The equation of state of the extended Hubbard model on the chain

Spin-½ electrons move on an infinite one-dimensional lattice. The bonds are j–(j+1). Each site has two bonds.

  H = Σ_bonds [−t T_ij + V n_i n_j] + Σ_sites U d_i,

with T_ij = Σ_σ (c†_iσ c_jσ + h.c.), n_i = n_i↑ + n_i↓ and d_i = n_i↑ n_i↓. Here t = 1, V = 2 and U = 16. Let e(n) be the ground-state energy per site at n electrons per site. What do bounds on it prove about the chemical potential, the charge gap at n = 1 and phase separation?

Bounds are rounded outwards (lower ones down, upper ones up), the lines' intercepts down and trial values Φ up; a tiny safety margin can shift even round values. Percentages come from the printed numbers.

Lower bounds come from Anderson's argument. In a symmetry-averaged state equivalent terms have equal means, so one cell of H − μ Σ n_i has the same mean as any cluster operator h with the same total coefficient for each type of term. That mean is at least the lowest level of h over all particle numbers. The coefficients are optimized on the sites 0 1 2 3, and then on 0 1 2 3 4 5 6 7, there with T_ij and S_i·S_j allowed on further pairs (S_i the spin at i), in 11 s a point. Upper bounds are from matrix-product states of bond dimension up to 56. The gap between the two is given relative to the energy that the upper bound gains over uncorrelated sites, filled at random so as to minimize just the on-site terms.

At n = 1, with sites numbered from 1 as listed, the coefficients on four sites, at μ = 11.73, round to
  h = −0.5(T_12 + T_34)/2 − 0.5 T_23 + 0.25(d_1 + d_4)/2 + 15.75(d_2 + d_3)/2 + (n_1 n_2 + n_3 n_4)/2 + n_2 n_3 − 0.99(n_1 + n_4)/2 − 10.74(n_2 + n_3)/2.
With 0, 1, 2, … electrons the lowest levels are about 0.00, −5.88, −9.915, −9.931, −9.945, −9.80, −9.64, −5.48, 0.54. The proved minimum gives e ≥ −9.9452 + 11.73 = 1.7848.

The table's other lower bounds, including all those on 8 sites, come from separate certificates that are not shown. Unless stated otherwise, what follows uses the better lower bound in each row. Each certificate holds at every density, as a line of slope μ below e(n).
n | lower bound, 4 sites | lower bound, 8 sites | upper bound | uncorrelated sites | gap | the better bound's line
1/3 | −0.5627 | −0.5237 | −0.5075 | 0.2222 | 2.2% | −0.3331 − 0.572n
1/2 | −0.5386 | −0.4436 | −0.4148 | 0.5000 | 3.1% | −1.2161 + 1.545n
2/3 | −0.0114 | 0.0474 | 0.0706 | 0.8889 | 2.8% | −2.632 + 4.019n
3/4 | 0.3376 | 0.4090 | 0.4358 | 1.1250 | 3.9% | −3.1273 + 4.715n
1 | 1.7848 | 1.8024 | 1.8062 | 2.0000 | 2.0% | −10.1946 + 11.997n
4/3 | 7.9886 | 8.0474 | 8.0706 | 8.8889 | 2.8% | −18.5926 + 19.98n
3/2 | 11.4614 | 11.5564 | 11.5852 | 12.5000 | 3.1% | −21.7751 + 22.221n
5/3 | 15.4373 | 15.4762 | 15.4925 | 16.2222 | 2.2% | −25.4772 + 24.572n
7/4 | 17.4999 | 17.5479 | 17.5634 | 18.1250 | 2.8% | −26.8934 + 25.395n
Exactly, e(0) = 0 and e(2) = 24.

Since e is convex, its slopes on either side of n lie between those of any chords to a lower and a higher density. The best chords give:
  n = 1/3: μ ≥ (−0.5237 − 0)/(1/3) ≥ −1.58 and μ ≤ (−0.4148 + 0.5237)/(1/6) ≤ 0.66
  n = 1/2: μ ≥ (−0.4436 + 0.5075)/(1/6) ≥ 0.38 and μ ≤ (0.0706 + 0.4436)/(1/6) ≤ 3.09
  n = 2/3: μ ≥ (0.0474 + 0.4148)/(1/6) ≥ 2.77 and μ ≤ (0.4358 − 0.0474)/(1/12) ≤ 4.67
  n = 3/4: μ ≥ (0.4090 − 0.0706)/(1/12) ≥ 4.06 and μ ≤ (1.8062 − 0.4090)/0.25 ≤ 5.59
  n = 1: μ ≥ (1.8024 − 0.4358)/0.25 ≥ 5.46 and μ ≤ (8.0706 − 1.8024)/(1/3) ≤ 18.81
  n = 4/3: μ ≥ (8.0474 − 1.8062)/(1/3) ≥ 18.72 and μ ≤ (11.5852 − 8.0474)/(1/6) ≤ 21.23
  n = 3/2: μ ≥ (11.5564 − 8.0706)/(1/6) ≥ 20.91 and μ ≤ (15.4925 − 11.5564)/(1/6) ≤ 23.62
  n = 5/3: μ ≥ (15.4762 − 11.5852)/(1/6) ≥ 23.34 and μ ≤ (17.5634 − 15.4762)/(1/12) ≤ 25.05
  n = 7/4: μ ≥ (17.5479 − 15.4925)/(1/12) ≥ 24.66 and μ ≤ (24 − 17.5479)/0.25 ≤ 25.81
The charge gap at n = 1, the jump of the slope, is at most 18.81 − 5.46 = 13.35. Chords cannot show that it is positive.

If two densities coexist, e is linear between them. That rules out these pairs, and any that enclose them:
  0 and 1/2: mixed with weights 1/3 and 2/3, they have energy at least −0.2958, but e(1/3) ≤ −0.5075;
  1/3 and 2/3: mixed with weights 1/2 and 1/2, they have energy at least −0.2382, but e(1/2) ≤ −0.4148;
  1/2 and 3/4: mixed with weights 1/3 and 2/3, they have energy at least 0.1248, but e(2/3) ≤ 0.0706;
  2/3 and 1: mixed with weights 3/4 and 1/4, they have energy at least 0.4861, but e(3/4) ≤ 0.4358;
  3/4 and 4/3: mixed with weights 4/7 and 3/7, they have energy at least 3.6826, but e(1) ≤ 1.8062;
  1 and 3/2: mixed with weights 1/3 and 2/3, they have energy at least 8.3050, but e(4/3) ≤ 8.0706;
  4/3 and 5/3: mixed with weights 1/2 and 1/2, they have energy at least 11.7618, but e(3/2) ≤ 11.5852;
  3/2 and 7/4: mixed with weights 1/3 and 2/3, they have energy at least 15.5507, but e(5/3) ≤ 15.4925;
  5/3 and 2: mixed with weights 3/4 and 1/4, they have energy at least 17.6071, but e(7/4) ≤ 17.5634.

At a given μ the density minimizes e − μn. A line a + sn and a trial value Φ of e − μn then require a + (s − μ)n ≤ Φ.
  At μ = 4.5 the state with n = 3/4 reaches −2.9392, so n ≥ (−2.9392 + 2.6320)/(4.019 − 4.5) ≥ 0.63 and n ≤ (−2.9392 + 3.1273)/(4.715 − 4.5) ≤ 0.88.
  At μ = 10 the state with n = 1 reaches −8.1938, so n ≥ (−8.1938 + 3.1273)/(4.715 − 10) ≥ 0.95 and n ≤ (−8.1938 + 10.1946)/(11.997 − 10) ≤ 1.01.
  At μ = 15 the state with n = 1 reaches −13.1938, so n ≥ (−13.1938 + 10.1946)/(11.997 − 15) ≥ 0.99 and n ≤ (−13.1938 + 18.5926)/(19.98 − 15) ≤ 1.09.
  At μ = 20 the state with n = 4/3 reaches −18.5960, so n ≥ (−18.5960 + 10.1946)/(11.997 − 20) ≥ 1.04 and n ≤ (−18.5960 + 21.7751)/(22.221 − 20) ≤ 1.44.